Bose–Hubbard model on the stacked triangular lattice at filling 1

Each site of the infinite stacked triangular lattice (triangular layers directly above one another) holds any number of bosons, n = b†b. A site has 6 in-plane bonds and 2 interlayer bonds.
H = −Σ_in-plane K_ij − 2 Σ_interlayer K_ij + Σ u_i, with K_ij = b_i†b_j + h.c. and u = 3n(n − 1).
Bound e, the lowest energy per site at mean density ⟨n⟩ = 1.

Bounds and percentage ranges are rounded outwards (lower ends down, upper ends up). Gaps and other percentages come from the printed numbers.

Anderson's bound writes H as a sum of overlapping cluster Hamiltonians h, each at least its lowest level. A chemical potential handles the density: replacing u by v = u + 4.4n shifts e by 4.4. Each h conserves N = Σ n, so small N can be diagonalized (levels at or near the minimum are rounded down, to certified floors). For the tail of large N, h is bounded by a sum of one-site floors, since ±K_ij ≤ n_i + n_j.
An in-plane bond has h = −K₁₂ + 0.1(v₁ + v₂). On |1, 1⟩, |2, 0⟩ (symmetrized) it is [0.88, −2; −2, 1.48]. For N = 0…4 the lowest levels are 0, −0.56, −0.8424, −0.838, −0.543. For whole n the floor is 0.3n² − 0.86n ≥ 0.6n − 1.72 on each end, so h ≥ 0.6N − 3.44, which is at least −0.44 from N = 5 on.
An interlayer bond has 2 times the h of an in-plane bond.
So e ≥ −4.4 + 3 × (−0.8424) − 1.6848 ≥ −8.612.

For the star of bonds around a site, let h be 0.55u + 2.44n at the centre, plus the mean of 0.27u + 1.75n − 3K over its 6 in-plane neighbours, plus the mean of 0.18u + 1.16n − 2K over its 2 interlayer neighbours. For N = 0…12 the lowest levels are 0, −0.683, −1.188, −1.575, −1.873, −2.098, −2.26, −2.364, −2.4145, −2.4152, −2.368, −2.274, −2.134, and none is below −1.951 from there to N = 21. For whole n the floor is 1.65n² − 4.21n ≥ 0.33n − 2.89 on the centre, 0.135n² − (103/300)n ≥ 0.33n − 121/150 on each of 6 tips and 0.27n² − 0.69n ≥ 0.33n − 0.96 on each of 2 tips, so h ≥ 0.33N − 9.65, which is at least −2.39 from N = 22 on. The stars add up to H with u replaced by u + 5.35n, so e ≥ −5.35 − 2.4152 ≥ −7.766.

Trial states bound e from above. The best Gutzwiller product of one-site states that was found has probabilities P(0), P(1), … ≈ 0.295, 0.457, 0.205, 0.039, 0.004, <0.001, … with |⟨b⟩| = 0.98. From its unrounded amplitudes, on-site energy 2.081 and hopping −9.627 give e ≤ −7.546. Products of clusters of 2 sites, holding 1/2 of the interlayer bonds, give −7.557. Those of 3 sites, holding 2/3 of the interlayer bonds, give −7.561. Those of 4 sites, holding 3/4 of the interlayer bonds, give −7.562.

In the table, a cluster's bonds first have equal weights within a class, each with its share of its ends. Then each u, n and bond gets its own weight. The chemical potential is optimized for every entry. Sectors up to the listed N (lower for a row's smaller clusters) are certified one by one, on symmetric states, which hold the lowest level by Perron–Frobenius. Gaps from the reweighted bounds to −7.562 are relative to T = 9.62, the size of the hopping energy in the cluster product.
clusters | sites | N ≤ | states in the largest sector | e ≥ (equal) | e ≥ (reweighted) | gap | seconds
bonds | 2, 2 | 24 | 13 | −8.612 | −8.612 | 11% | 0.2
triangles + interlayer bonds | 3, 2 | 8 | 10 | −8.380 | −8.337 | 8.1% | 0.1
two triangles on one bond + interlayer bonds | 4, 2 | 10 | 91 | −8.275 | −8.187 | 6.5% | 0.3
stars | 9 | 22 | 28358 | −7.768 | −7.766 | 2.1% | 16

Once averaged over the lattice's symmetries, a state has the same ⟨n⟩, ⟨u⟩ and ⟨K⟩ throughout each class, and reweighting exploits that. The optimum of the equally weighted stars has these uncertified averages:
part | averages | its best share of the class's u or K
α: 1 site of degree 8 | ⟨n⟩ = 1.00, ⟨u⟩ = 1.961 | 0.55
β: 6 sites of degree 1 | ⟨n⟩ = 1.00, ⟨u⟩ = 1.867 | 0.27
γ: 2 sites of degree 1 | ⟨n⟩ = 1.00, ⟨u⟩ = 1.892 | 0.18
6 in-plane bonds α–β | ⟨K⟩ = 1.93 | 1.00
2 interlayer bonds α–γ | ⟨K⟩ = 1.95 | 1.00
After reweighting, ⟨u⟩ = 1.922 on sites, ⟨K⟩ = 1.93 on in-plane bonds and ⟨K⟩ = 1.95 on interlayer bonds. Leaving the weights of n or of u unoptimized gives −7.766 or −7.768. With all weights free, also making equivalent sites agree on every P(n) up to n = 4 adds nothing visible. At the reweighted optimum (−7.766) the 9-site cluster has N = 9, and P(n) ≈ 0.280, 0.477, 0.208, 0.033, 0.002, <0.001, … on a site of degree 8, against 0.293, 0.460, 0.205, 0.038, 0.004, <0.001, … in the cluster product. Thus −7.766 ≤ e ≤ −7.562, and the Gutzwiller bound is too high by 0.16% to 2.3% of T.

With the hopping scaled by s, using reweighted two triangles on one bond + interlayer bonds:
s | e ≥ | Gutzwiller e ≤ | its largest |⟨b⟩|
1/4 | −1.197 | −0.749 | 0.86
1/2 | −3.411 | −2.849 | 0.95
3/4 | −5.778 | −5.161 | 0.97
5/4 | −10.619 | −9.967 | 0.99
3/2 | −13.071 | −12.410 | 0.99
2 | −18.005 | −17.330 | 0.99
As e is concave in s, the true hopping energy at s = 1 is at least (−18.005 + 7.562)/1 = −10.443 and at most (−7.562 + 1.197)/0.75 < −8.486.